H₄³⁺ as a triangle with a tail: a lower bound from the local energy, built term by term

An electron moves around these fixed nuclei, with positions (x, y, z) in bohr:
  1: charge 1 at (0.71, 0, 0)
  2: charge 1 at (−2.75, 2, 0)
  3: charge 1 at (−2.75, −2, 0)
  4: charge 1 at (4.8, 0, 0)
E is the ground-state energy. In atomic units, without the constant repulsion between the nuclei, H = −∇²/2 + V, where V is the sum over the nuclei of −(charge)/(distance from the nucleus). Write Δ for ∇².
A variational calculation with many Gaussians gives E ≈ −1.2792 (computed). The task is to prove a lower bound without a basis set.

Terms that are alike share a coefficient, and are written as sums:
  Σ is over all the nuclei
  Σ_A is over nucleus 1
  Σ_B is over nuclei 2 and 3
  Σ_C is over nucleus 4
  Σ_K is over the pairs (1, 2) and (1, 3), 4.0 apart
  Σ_L is over the pair (2, 3), 4.0 apart
  Σ_M is over the pair (1, 4), 4.1 apart
  Σ_T is over the triple (1, 2, 3)
Inside a sum, a, b and d are the electron's distances from the first, second and third nucleus. So |∇a| = 1 and Δa = 2/a, and c = ∇a·∇b is the cosine of the angle between the directions to the two nuclei. Also r² = x² + y² + z².

The local energy of φ = exp(−S) is
  W = Hφ/φ = V + ΔS/2 − |∇S|²/2.
For any state ψ, integration by parts gives ⟨ψ|H − W|ψ⟩ = ∫|∇ψ − ψ∇φ/φ|²/2 ≥ 0, so E ≥ inf W (Barta's inequality). Here S must be finite inside the region. It may have cusps, but no kink across a surface, which would add a delta function to W. W is concave in the coefficients of S, so optimizing them is a convex problem with one constraint for each configuration, and only a few constraints are active. Adding a multiple of f to S changes W at the rate Δf/2 − ∇S·∇f. It can raise the best bound by at most its coefficient times the sum of these rates, weighted by the active constraints' Lagrange multipliers. Limits are for ε → 0⁺. Where W diverges, the constraint is that its leading coefficient is not negative, and the rates are those of that coefficient. The rates use the printed coefficients. Multipliers and optimized values are only computed. The multipliers add up to 1, apart from those where W diverges, and negligible ones are left out. “Proved” means that W ≥ the bound was verified for all configurations by interval arithmetic on boxes, with 1/r as a coordinate far away, and with each pole bounded through its coefficient. Proved bounds are rounded down, and the gaps and their percentages come from the bounds and E as printed.

Start with S = α Σ_A(a) + β Σ_B(a) + γ Σ_C(a), a product of orbitals on all the nuclei. W's poles at the nuclei must not be negative, so α ≥ 1, β ≥ 1 and γ ≥ 1. But far away all the ∇a are parallel, so |∇S|² tends to at least 16, and the best bound is only −8. S needs each cusp only near its own nucleus.

Each new term comes from a scan of simple ones, with additive constants sized from the variational calculation. Every candidate in turn is added, with all the coefficients roughly optimized, and one is picked by how close its bound comes to the computed E, with a penalty for a long formula. The other candidates shown are sampled afterwards, favouring those that gain, but leaving out any that beat it or nearly tie. Pairs of the candidates shown are tried too, though some may be skipped. A pair is kept only if it looks clearly better than those tried that include the term picked and have no tiny coefficient. The search also tries dropping a term that it added earlier. These tries are reported only when they are adopted.

Round 1. About 240 candidates are tried for a term δf, including these:
  f = Σ_L(1/(5 + ab)), Δf = Σ_L(−2a/(b(5 + ab)²) − 2b/(a(5 + ab)²) − 2c/(5 + ab)² + 2a²/(5 + ab)³ + 2b²/(5 + ab)³ + 4abc/(5 + ab)³).
  f = Σ_B(ln(5 + a²)), Δf = Σ_B(6/(5 + a²) − 4a²/(5 + a²)²).
  f = ln(1.5 Σ_A(exp(−0.8a)) + Σ_B(exp(−0.8a)) + Σ_C(exp(−0.8a))).
  f = Σ_C(√(2 + a²)), Δf = Σ_C(3/√(2 + a²) − a²/((2 + a²)√(2 + a²))).
With all the coefficients optimized again:
  f | best δ | bound
  Σ_L(1/(5 + ab)) | −12 | −5.31
  Σ_B(ln(5 + a²)) | no gain (meaning under about 1% of what is left to gain)
  ln(1.5 Σ_A(exp(−0.8a)) + Σ_B(exp(−0.8a)) + Σ_C(exp(−0.8a))) | −1.3 | −1.32
  Σ_C(√(2 + a²)) | −0.057 | −7.77
Keep ln(1.5 Σ_A(exp(−0.8a)) + Σ_B(exp(−0.8a)) + Σ_C(exp(−0.8a))), so that S = α Σ_A(a) + β Σ_B(a) + γ Σ_C(a) + δ ln(1.5 Σ_A(exp(−0.8a)) + Σ_B(exp(−0.8a)) + Σ_C(exp(−0.8a))).
With δ = −1.29, γ = 0.08, β = 0.09 and α = 0.05, E ≥ −1.327 is proved, which leaves a gap of 0.048 to the computed E.
At the optimum, the active constraints are:
  (1) (−1.3, 0, 1.2), 2.3 from nucleus 1: multiplier 0.71
  (2) (1.2, 0, 0), 0.49 from nucleus 1: multiplier 0.18
  (3) (−3.2, 2.4, 0), 0.60 from nucleus 2: multiplier 0.11

Round 2. About 240 candidates are tried for a term ηf, including these:
  f = ln(0.5 + r²), Δf = 6/(0.5 + r²) − 4r²/(0.5 + r²)².
  f = ln(Σ(exp(−a))), for which, with m for the sum, ∇m = Σ((−exp(−a))∇a), Δm = Σ((1 − 2/a) exp(−a)) and Δf = Δm/m − |∇m|²/m².
  f = (x³ − 3xy²)/(2 + r²)³, Δf = −54x³/(2 + r²)⁴ + 162xy²/(2 + r²)⁴ + 48r²x³/(2 + r²)⁵ − 144r²xy²/(2 + r²)⁵.
  f = Σ_M(a/(5 + b)), Δf = Σ_M(2/(a(5 + b)) − 2a/(b(5 + b)²) − 2c/(5 + b)² + 2a/(5 + b)³).
The rates are left out, because not all their weighted sums are reliable.
With all the coefficients optimized again:
  f | best η | bound
  ln(0.5 + r²) | −0.013 | −1.321
  ln(Σ(exp(−a))) | 0.53 | −1.311
  (x³ − 3xy²)/(2 + r²)³ | −0.043 | −1.324
  Σ_M(a/(5 + b)) | 0.33 | −1.322
Keep ln(Σ(exp(−a))), so that S = α Σ_A(a) + β Σ_B(a) + γ Σ_C(a) + δ ln(1.5 Σ_A(exp(−0.8a)) + Σ_B(exp(−0.8a)) + Σ_C(exp(−0.8a))) + η ln(Σ(exp(−a))).
With η = 0.5, δ = −1.97, γ = 0.07, β = 0.07 and α = 0.025, E ≥ −1.313 is proved, which leaves a gap of 0.034.
At the optimum, the active constraints are:
  (1) (0.69, 0, 0.93), 0.93 from nucleus 1: multiplier 0.87
  (2) (−1.6, 0, 0.7), 2.4 from nuclei 1, 2 and 3: multiplier 0.08
  (3) (−3.1, 2.3, 0), 0.46 from nucleus 2: multiplier 0.05

Round 3. About 220 candidates are tried for a term ζf, including these:
  f = Σ_K(ln(a + b)), Δf = Σ_K(2/(a(a + b)) + 2/(b(a + b)) − 2(1 + c)/(a + b)²).
  f = Σ_M((a − b)²), Δf = Σ_M(12 − 4a/b − 4b/a − 4c).
  f = Σ_T(ln(a² + b² + d²)).
  f = ln(Σ(exp(−2a))), for which, with m for the sum, ∇m = Σ((−2 exp(−2a))∇a), Δm = Σ((4 − 4/a) exp(−2a)) and Δf = Δm/m − |∇m|²/m².
With all the coefficients optimized again:
  f | rates at (1), (2), (3) | weighted sum | best ζ | bound
  Σ_K(ln(a + b)) | −0.096, 0.15, −0.32 | −0.088 | −0.16 | −1.303
  Σ_M((a − b)²) | 1.7, −1.6, 0.086 | 1.4 | 0.0051 | −1.305
  Σ_T(ln(a² + b² + d²)) | −0.027, 0.40, −0.38 | −0.010 | no gain
  ln(Σ(exp(−2a))) | −0.084, 1.2, −1.8 | −0.067 | −0.017 | −1.310
Keep Σ_K(ln(a + b)), so that S = α Σ_A(a) + β Σ_B(a) + γ Σ_C(a) + δ ln(1.5 Σ_A(exp(−0.8a)) + Σ_B(exp(−0.8a)) + Σ_C(exp(−0.8a))) + η ln(Σ(exp(−a))) + ζ Σ_K(ln(a + b)).
With ζ = −0.16, η = 0.6, δ = −2.12, γ = 0.056, β = 0.102 and α = 0.08, E ≥ −1.304 is proved, which leaves a gap of 0.025.
At the optimum, the active constraints are:
  (1) (1, 0, 1.2), 1.2 from nucleus 1: multiplier 0.43
  (2) (−1.7, 0.7, 0), 1.7 from nucleus 2: multiplier 0.42
  (3) (−3.22, 2.65, 0), 0.80 from nucleus 2: multiplier 0.15
  (4) (0.71 + ε, 0, 0), on nucleus 1: εW → α − 0.741δ − 0.949η + 0.5ζ − 1 (to three digits), multiplier 0.13

Round 4. About 220 candidates are tried for a term κf, including these:
  f = 1/Σ(1/(0.5 + a)), for which, with m for the sum, ∇m = Σ((−1/(0.5 + a)²)∇a), Δm = Σ(2/(0.5 + a)³ − 2/(a(0.5 + a)²)) and Δf = 2|∇m|²/m³ − Δm/m².
  f = ln(Σ_A(exp(−1.2a)) + 2 Σ_B(exp(−1.2a)) + Σ_C(exp(−1.2a))).
  f = Σ_K(a/(a + b)), Δf = Σ_K(2/(a(a + b)) − 2(2 + c)/(a + b)² − 2a/(b(a + b)²) + 4a(1 + c)/(a + b)³).
  f = x²/(5 + r²)², Δf = 2/(5 + r²)² − 28x²/(5 + r²)³ + 24r²x²/(5 + r²)⁴.
  f = Σ_K((a − b)²), Δf = Σ_K(12 − 4a/b − 4b/a − 4c).
  f = 1/(2 + r²), Δf = 8r²/(2 + r²)³ − 6/(2 + r²)².
With all the coefficients optimized again:
  f | rates at (1), (2), (3), (4) | weighted sum | best κ | bound
  1/Σ(1/(0.5 + a)) | −0.139, 0.0319, −0.147, 0.564 | 0.0049 | no gain
  ln(Σ_A(exp(−1.2a)) + 2 Σ_B(exp(−1.2a)) + Σ_C(exp(−1.2a))) | 0.394, −0.159, 0.0888, −1.15 | −0.034 | −0.12 | −1.2989
  Σ_K(a/(a + b)) | −0.098, −0.069, 0.023, 0.50 | −0.0027 | no gain
  x²/(5 + r²)² | −0.0028, −0.032, 0.0073, 0 | −0.014 | −0.30 | −1.3001
  Σ_K((a − b)²) | 1.4, 5.3, −6.7, −16 | −0.26 | −0.0021 | −1.3024
  1/(2 + r²) | 0.12, −0.0050, 0.030, 0 | 0.054 | 0.033 | −1.3013
Keep ln(Σ_A(exp(−1.2a)) + 2 Σ_B(exp(−1.2a)) + Σ_C(exp(−1.2a))), so that S = α Σ_A(a) + β Σ_B(a) + γ Σ_C(a) + δ ln(1.5 Σ_A(exp(−0.8a)) + Σ_B(exp(−0.8a)) + Σ_C(exp(−0.8a))) + η ln(Σ(exp(−a))) + ζ Σ_K(ln(a + b)) + κ ln(Σ_A(exp(−1.2a)) + 2 Σ_B(exp(−1.2a)) + Σ_C(exp(−1.2a))).
With κ = −0.12, ζ = −0.2, η = 0.94, δ = −2.38, γ = 0.048, β = 0.102 and α = 0.091, E ≥ −1.2996 is proved, which leaves a gap of 0.020.
At the optimum, the active constraints are:
  (1) (1, 0, 1.3), 1.3 from nucleus 1: multiplier 0.585
  (2) (−0.4, 0, 0), 1.1 from nucleus 1: multiplier 0.18
  (3) (−1.8, 1.1, 0), 1.3 from nucleus 2: multiplier 0.14
  (4) (−3.04, 2.54, 0), 0.61 from nucleus 2: multiplier 0.09
  (5) (−1.6, 0, 0), 2.3 from nuclei 1, 2 and 3: multiplier 0.005
  (6) (0.71 + ε, 0, 0), on nucleus 1: εW → α − 0.741δ − 0.949η + 0.5ζ − 1.15κ − 1 (to three digits), multiplier 0.15

Round 5. About 210 candidates are tried for a term νf, including these:
  f = ln(Σ_A(exp(−0.8a)) + Σ_B(exp(−0.8a)) + 2 Σ_C(exp(−0.8a))).
  f = (x³ − 3xy²)/(2 + r²)³.
  f = (x³ − 3xy²)/(0.5 + r²)³, Δf = −54x³/(0.5 + r²)⁴ + 162xy²/(0.5 + r²)⁴ + 48r²x³/(0.5 + r²)⁵ − 144r²xy²/(0.5 + r²)⁵.
One more from the sample is left out, because its weighted sum of rates is unreliable.
With all the coefficients optimized again:
  f | rates at (1), (2), (3), (4), (5), (6) | weighted sum | best ν | bound
  ln(Σ_A(exp(−0.8a)) + Σ_B(exp(−0.8a)) + 2 Σ_C(exp(−0.8a))) | 0.306, −0.0629, −0.183, −0.184, −0.0164, −0.691 | 0.022 | 0.30 | −1.2957
  (x³ − 3xy²)/(2 + r²)³ | −0.016, 0.10, −0.0049, −0.0012, 0.13, 0 | 0.0085 | no gain
  (x³ − 3xy²)/(0.5 + r²)³ | 0.0018, 7.7, −0.0082, 0.00025, 0.28, 0 | 1.4 | no gain
Keep ln(Σ_A(exp(−0.8a)) + Σ_B(exp(−0.8a)) + 2 Σ_C(exp(−0.8a))), so that S = α Σ_A(a) + β Σ_B(a) + γ Σ_C(a) + δ ln(1.5 Σ_A(exp(−0.8a)) + Σ_B(exp(−0.8a)) + Σ_C(exp(−0.8a))) + η ln(Σ(exp(−a))) + ζ Σ_K(ln(a + b)) + κ ln(Σ_A(exp(−1.2a)) + 2 Σ_B(exp(−1.2a)) + Σ_C(exp(−1.2a))) + ν ln(Σ_A(exp(−0.8a)) + Σ_B(exp(−0.8a)) + 2 Σ_C(exp(−0.8a))).
With ν = 0.3, κ = −0.28, ζ = −0.13, η = 1.32, δ = −2.93, γ = 0.065, β = 0.095 and α = 0.033, E ≥ −1.2965 is proved, which leaves a gap of 0.017.

So far, S = 0.033 Σ_A(a) + 0.095 Σ_B(a) + 0.065 Σ_C(a) − 2.93 ln(1.5 Σ_A(exp(−0.8a)) + Σ_B(exp(−0.8a)) + Σ_C(exp(−0.8a))) + 1.32 ln(Σ(exp(−a))) − 0.13 Σ_K(ln(a + b)) − 0.28 ln(Σ_A(exp(−1.2a)) + 2 Σ_B(exp(−1.2a)) + Σ_C(exp(−1.2a))) + 0.3 ln(Σ_A(exp(−0.8a)) + Σ_B(exp(−0.8a)) + 2 Σ_C(exp(−0.8a)))
gives E ≥ −1.2965. The gap is 1.4% of the binding energy, −E.

The search went further. Those steps are left out, as each gained little or was not proved, but they did lead to a better bound. The best one proved is E ≥ −1.2942, which leaves a gap of 0.015, and comes from
  S = 0.0254 Σ_A(a) + 0.098 Σ_B(a) + 0.068 Σ_C(a) − 2.95 ln(1.5 Σ_A(exp(−0.8a)) + Σ_B(exp(−0.8a)) + Σ_C(exp(−0.8a))) + 1.34 ln(Σ(exp(−a))) − 0.13 Σ_K(ln(a + b)) − 0.29 ln(Σ_A(exp(−1.2a)) + 2 Σ_B(exp(−1.2a)) + Σ_C(exp(−1.2a))) + 0.3 ln(Σ_A(exp(−0.8a)) + Σ_B(exp(−0.8a)) + 2 Σ_C(exp(−0.8a))) + 0.04 Σ_A(1/(2 + a²)).